Building Bazley's bound for ¹A₁, ³B₂ and ¹B₂ in Li₂He⁶⁺ (isosceles triangle with apex angle 90°, R = 1 bohr)

Two electrons move in the continuum around fixed nuclei: Li(1) and Li(2) are each a distance R from He, at an angle of 90°, where R = 1. In atomic units Ĥ = h₁ + h₂ + 1/r₁₂, with h = −∇²/2 − 3/r_Li(1) − 2/r_He − 3/r_Li(2). Energies omit the nuclear repulsion, 2·6/1 + 9/1.4142 ≈ 18.364. The point group is C2v, with Li(1) at (0, 0.71, −0.18), He at (0, 0, 0.53) and Li(2) at (0, −0.71, −0.18). In each of the sectors ¹A₁ (totally symmetric), ³B₂ (transforming like y) and ¹B₂, the levels are E₀ ≤ E₁ ≤ …, with each multiplet counted once. Which configurations carry the lower bound on E₀?

Bounds are rounded outwards (lower ones down, upper ones up). Gaps and percentages come from the printed numbers.

The states of h below −1.52 are counted by the eigenvalues above 1 of its Birman–Schwinger kernel. Expanding that in 1950 Sturmians, with a bound on the rest, shows that eigenvalue number 30 is at most 0.978, so there are only 29: 12×a₁ + 7×b₂ + 7×b₁ + 3×a₂. Gaussian orbitals |i⟩ approximate those, and 5×a₁ + 3×b₂ + a₂ + b₁ more, marked °, allow for correlation. Bounds on their residuals prove h ≥ Σ eᵢ|i⟩⟨i| − 1.52(1 − P), where P projects on all 39. These are the main ones used below, with their radius about the centre of charge, their mean inverse distance from each kind of centre (which shows where they sit) and their e:

orbital | √⟨r²⟩ | ⟨1/r_Li(1)⟩ | ⟨1/r_He⟩ | e
1a₁ | 0.758 | 1.69 | 1.46 | −9.406
1b₂ | 0.887 | 2.00 | 1.01 | −8.206
2a₁ | 0.919 | 1.21 | 2.12 | −6.325
3a₁ | 1.2 | 1.08 | 0.88 | −4.345
4a₁ | 1.6 | 0.79 | 0.72 | −3.869
2b₂ | 1.4 | 0.86 | 0.92 | −3.690
3b₂ | 1.9 | 0.75 | 0.59 | −3.256
7a₁ | 2.4 | 0.59 | 0.55 | −2.326
8a₁ | 2.5 | 0.52 | 0.52 | −2.139
7b₂ | 3.4 | 0.43 | 0.36 | −1.834
13a₁° | 1.9 | 1.16 | 0.98 | −1.273
15a₁° | 1.8 | 1.33 | 1.05 | −0.935
10b₂° | 2.0 | 1.51 | 0.76 | −0.515

Without repulsion a configuration has its bare energy, the sum of its e. A state with an electron outside P is only known to lie above −9.406 − 1.52 = −10.926, a ceiling on every bound from these orbitals. Bazley's projection restores part of the repulsion: by Cauchy–Schwarz, 1/r₁₂ is at least the operator that is (Q r₁₂ Q)⁻¹ on a set Q of configurations and 0 elsewhere, so that replacement lowers every level. A bound is set either by an eigenvalue of the matrix inside Q or by something left outside. Q starts from the lowest configuration. Each later step adds the lowest one outside if that holds the bound down, and otherwise the one that gains most at that step. The first few give a certificate: with their bare energies D on a diagonal and a rounded matrix M ≥ Q r₁₂ Q, completing squares in D + M⁻¹ − x leaves as many negative ones as there are eigenvalues below x. That is done with the exact M⁻¹ and shown rounded, without terms under 0.0005, and rounding M and x can leave it a little below the table's row for the same configurations. The conclusions use each table's last row, and not these short certificates.

¹A₁ has 17·18/2 (a₁⊗a₁) + 10·11/2 (b₂⊗b₂) + 8·9/2 (b₁⊗b₁) + 4·5/2 (a₂⊗a₂) = 254 configurations. From above, 256 correlated Gaussians give −17.5766, which leaves 1.2354 to recover from bare (1a₁)².

added to Q | its bare energy | bound set by | E₀ ≥ | recovered
(1a₁)² | −9.406 − 9.406 = −18.812 | Q's matrix | −17.789 | 82.8%
(1b₂)² | −8.206 − 8.206 = −16.412 | Q's matrix | −17.733 | 87.3%
1a₁ 4a₁ | −9.406 − 3.869 = −13.275 | Q's matrix | −17.714 | 88.9%
(2a₁)² | −6.325 − 6.325 = −12.650 | Q's matrix | −17.701 | 89.9%
1a₁ 3a₁ | −9.406 − 4.345 = −13.751 | Q's matrix | −17.695 | 90.4%
1a₁ 15a₁° | −9.406 − 0.935 = −10.341 | Q's matrix | −17.690 | 90.8%
1a₁ 8a₁ | −9.406 − 2.139 = −11.545 | Q's matrix | −17.686 | 91.1%
all 254 |  | Q's matrix | −17.630 | 95.7%

For the first three, with x = −17.716:

rows of M | rows of M⁻¹, to four decimals | diagonal of D + M⁻¹ − x
0.978  −0.305  −0.176 | 1.1437  0.3180  0.1225 | 0.0477
−0.305  1.099  −0.005 | 0.3180  0.9983  0.0368 | 2.3023
−0.176  −0.005  1.656 | 0.1225  0.0368  0.6170 | 5.0580

The quadratic form is about 5.058(v₃ + 0.024v₁ + 0.007v₂)² + 2.302(v₂ + 0.138v₁)² + 0.0011v₁². Outside Q nothing is below 1a₁ 2a₁ at −15.731, so E₀ ≥ −17.716, against the table's −17.714.

³B₂ has 17·10 (a₁⊗b₂) + 8·4 (b₁⊗a₂) = 202 configurations. From above, 256 correlated Gaussians give −16.7969, which leaves 0.8151 to recover from bare 1a₁ 1b₂.

added to Q | its bare energy | bound set by | E₀ ≥ | recovered
1a₁ 1b₂ | −9.406 − 8.206 = −17.612 | Q's matrix | −16.878 | 90.1%
1b₂ 3a₁ | −8.206 − 4.345 = −12.551 | Q's matrix | −16.858 | 92.5%
1b₂ 2a₁ | −8.206 − 6.325 = −14.531 | Q's matrix | −16.852 | 93.2%
1a₁ 3b₂ | −9.406 − 3.256 = −12.662 | Q's matrix | −16.848 | 93.7%
1b₂ 7a₁ | −8.206 − 2.326 = −10.532 | Q's matrix | −16.845 | 94.1%
1b₂ 13a₁° | −8.206 − 1.273 = −9.479 | Q's matrix | −16.839 | 94.8%
1b₂ 4a₁ | −8.206 − 3.869 = −12.075 | Q's matrix | −16.836 | 95.2%
all 202 |  | Q's matrix | −16.816 | 97.7%

For the first three, with x = −16.853:

rows of M | rows of M⁻¹, to four decimals | diagonal of D + M⁻¹ − x
1.362  −0.247  −0.137 | 0.7649  0.1268  0.0763 | 0.0059
−0.247  1.465  0.042 | 0.1268  0.7042  −0.0094 | 5.0062
−0.137  0.042  1.303 | 0.0763  −0.0094  0.7758 | 3.0978

The quadratic form is about 5.006(v₂ + 0.025v₁ − 0.002v₃)² + 3.098(v₃ + 0.025v₁)² + 0.0008v₁². Outside Q nothing is below 1a₁ 2b₂ at −13.096, so E₀ ≥ −16.853, against the table's −16.852.

¹B₂ has 17·10 (a₁⊗b₂) + 8·4 (b₁⊗a₂) = 202 configurations. From above, 256 correlated Gaussians give −15.9426, which leaves 1.6694 to recover from bare 1a₁ 1b₂.

added to Q | its bare energy | bound set by | E₀ ≥ | recovered
1a₁ 1b₂ | −9.406 − 8.206 = −17.612 | Q's matrix | −16.279 | 79.8%
1b₂ 2a₁ | −8.206 − 6.325 = −14.531 | Q's matrix | −16.247 | 81.8%
1a₁ 3b₂ | −9.406 − 3.256 = −12.662 | Q's matrix | −16.226 | 83.0%
1b₂ 4a₁ | −8.206 − 3.869 = −12.075 | Q's matrix | −16.208 | 84.1%
1a₁ 10b₂° | −9.406 − 0.515 = −9.921 | Q's matrix | −16.193 | 85.0%
1a₁ 7b₂ | −9.406 − 1.834 = −11.240 | Q's matrix | −16.179 | 85.8%
1b₂ 3a₁ | −8.206 − 4.345 = −12.551 | Q's matrix | −16.169 | 86.4%
all 202 |  | Q's matrix | −16.066 | 92.6%

For the first three, with x = −16.228:

rows of M | rows of M⁻¹, to four decimals | diagonal of D + M⁻¹ − x
0.751  −0.175  −0.164 | 1.4043  0.2088  0.1105 | 0.0203
−0.175  1.128  0.093 | 0.2088  0.9211  −0.0270 | 2.6181
−0.164  0.093  1.908 | 0.1105  −0.0270  0.5349 | 4.1009

The quadratic form is about 4.101(v₃ + 0.027v₁ − 0.007v₂)² + 2.618(v₂ + 0.080v₁)² + 0.0006v₁². Outside Q nothing is below 1a₁ 2b₂ at −13.096, so E₀ ≥ −16.228, against the table's −16.226.

Taking out of the full Q every configuration with an orbital of one symmetry lowers the bounds by:

orbitals | ¹A₁ | ³B₂ | ¹B₂
a₁ | 1.182 (to bare (1a₁)²) | 0.796 (to bare 1a₁ 1b₂) | 1.546 (to bare 1a₁ 1b₂)
b₂ | 0.071 | 0.796 (to bare 1a₁ 1b₂) | 1.546 (to bare 1a₁ 1b₂)
b₁ | 0.007 | 0.002 | 0.012
a₂ | 0.001 | 0.002 | 0.012

The full bounds took 38 s. In the vector that attains each (uncertified), the slack comes from the projected repulsion and from replacing h by e. Those two parts reach from the unrounded bound up to that vector's own true energy, and so need not add up to the gap to the Gaussians' upper bound. That gap is also given relative to the ionization energy (the ion's ground energy, from a separate trial function, less this level's upper bound: −9.401 + 17.576 = 8.175 for ¹A₁, −9.401 + 16.796 = 7.395 for ³B₂, −9.401 + 15.942 = 6.541 for ¹B₂).

sector | leading weights | true − projected repulsion | ⟨h₁ + h₂⟩ − bare | gap
¹A₁ | (1a₁)² 0.970, (1b₂)² 0.026, 1a₁ 4a₁ 0.0011 | 1.1470 − 1.0979 = 0.0491 | 0.0104 | 0.0534 (0.65%)
³B₂ | 1a₁ 1b₂ 0.997, 1b₂ 3a₁ 0.00089, 1b₂ 2a₁ 0.00086 | 0.7903 − 0.7843 = 0.0060 | 0.0135 | 0.0191 (0.26%)
¹B₂ | 1a₁ 1b₂ 0.980, 1b₂ 2a₁ 0.011, 1a₁ 3b₂ 0.0024 | 1.5872 − 1.4639 = 0.1233 | 0.0156 | 0.1234 (1.9%)